Bose–Bose mixture on the edge-centred diamond lattice at filling 1 + 1

Each site of the infinite edge-centred diamond lattice (a B site divides each bond of a diamond lattice of A sites) holds any number of bosons a and b, with n = n_a + n_b. An A site (1/3 of all) has 4 neighbours, and a B site has 2 neighbours.
H = −Σ_⟨ij⟩ K_ij + Σ u_i, with K_ij = a_i†a_j + b_i†b_j + h.c. and u = (3/2)n_a(n_a − 1) + (3/2)n_b(n_b − 1) + ¾n_a n_b.
Bound e, the lowest energy per site at mean density ⟨n_a⟩ = 1 and ⟨n_b⟩ = 1.

Bounds and percentage ranges are rounded outwards (lower ends down, upper ends up), and the tail's coefficients down. Gaps and other percentages come from the printed numbers.

Anderson's bound writes H as a sum of overlapping cluster Hamiltonians h, each at least its lowest level. A chemical potential handles the density: replacing u by v = u − 0.6n shifts e by −1.2. Each h conserves N = Σ n, so small N can be diagonalized (levels at or near the minimum are rounded down, to certified floors). For the tail of large N, h is bounded by a sum of one-site floors, since ±K_ij ≤ n_i + n_j, and minimizing over the composition gives u ≥ (15/16)n² − (3/2)n.
A bond, from A to B, has h = −K₁₂ + ¼v₁ + ½v₂. For N = 0…8 the lowest levels, with their (N_a, N_b), are 0, −1.228 (1, 0), −2.315 (1, 1), −2.929 (2, 1), −3.4165 (2, 2), −3.414 (3, 2), −3.286 (3, 3), −2.669 (4, 3), −1.927 (4, 4). For whole n the floor is 0.23437n² − 1.525n ≥ n − 6.76575 on A and 0.46875n² − 2.05n ≥ n − 4.93125 on B, so h ≥ N − 11.697, which is at least −2.697 from N = 9 on. So e ≥ 1.2 + 4/3 × (−3.4165) ≥ −3.356.

Trial states bound e from above. The best Gutzwiller product of one-site states that was found has probabilities P(0), P(1), … ≈ 0.032, 0.185, 0.348, 0.284, 0.118, 0.028, 0.004, 0.001, <0.001, … with |⟨a⟩| = 1.05 and |⟨b⟩| = 1.05 on A, and 0.069, 0.314, 0.396, 0.180, 0.037, 0.004, <0.001, … with |⟨a⟩| = 0.90 and |⟨b⟩| = 0.90 on B. From its unrounded amplitudes, on-site energy 2.494 and hopping −5.045 give e ≤ −2.551. Products of clusters of 2 and 1 sites, holding 1/4 of the bonds, give −2.576.

In the table, a cluster's bonds first have equal weights within a class, each with its share of its ends. Then each u, n_a, n_b and bond gets its own weight. The chemical potential is optimized for every entry. Sectors up to the listed N are certified one by one, on symmetric states, which hold the lowest level by Perron–Frobenius. Gaps from the reweighted bounds to −2.576 are relative to T = 5.05, the size of the hopping energy in the cluster product.
clusters | sites | N ≤ | states in the largest sector | e ≥ (equal) | e ≥ (reweighted) | gap | seconds
bonds | 2 | 18 | 100 | −3.355 | −3.355 | 15% | 1
pairs of adjacent bonds | 3, 3 | 14 | 656 | −3.086 | −3.030 | 9.0% | 9

Once averaged over the lattice's symmetries, a state has the same ⟨n⟩, ⟨u⟩ and ⟨K⟩ throughout each class, and reweighting exploits that. The optimum of the equally weighted pairs of adjacent bonds has these uncertified averages:
part | averages | its best share of the class's u or K
α: 1 A site of degree 2 | ⟨n⟩ = 2.39, ⟨u⟩ = 3.31 | 0.01
β: 2 B sites of degree 1 | ⟨n⟩ = 1.80, ⟨u⟩ = 1.50 | <0.01
2 bonds α–β | ⟨K⟩ = 3.93 | <0.01
γ: 1 B site of degree 2 | ⟨n⟩ = 1.84, ⟨u⟩ = 1.74 | 1.00
δ: 2 A sites of degree 1 | ⟨n⟩ = 2.32, ⟨u⟩ = 3.03 | 0.99
2 bonds γ–δ | ⟨K⟩ = 3.90 | 1.00
After reweighting, and leaving out any cluster whose bonds get almost no weight, ⟨u⟩ = 3.03 on A sites, ⟨u⟩ = 1.74 on B sites and ⟨K⟩ = 3.90 on bonds. Leaving the weights of n, of u or of the bonds unoptimized gives −3.047, −3.085 or −3.076. With all weights free, also making equivalent sites agree on every P(n) up to n = 5 adds nothing visible. Thus −3.030 ≤ e ≤ −2.576, and the Gutzwiller bound is too high by 0.49% to 9.5% of T.

With the hopping scaled by s, using reweighted bonds:
s | e ≥ | Gutzwiller e ≤
1/4 | 0.240 | 0.668
1/2 | −0.820 | −0.189
3/4 | −2.053 | −1.320
5/4 | −4.692 | −3.833
3/2 | −6.049 | −5.147
2 | −8.799 | −7.830
As e is concave in s, the true hopping energy at s = 1 is at least (−8.799 + 2.576)/1 = −6.223 and at most (−2.576 − 0.24)/0.75 < −3.754.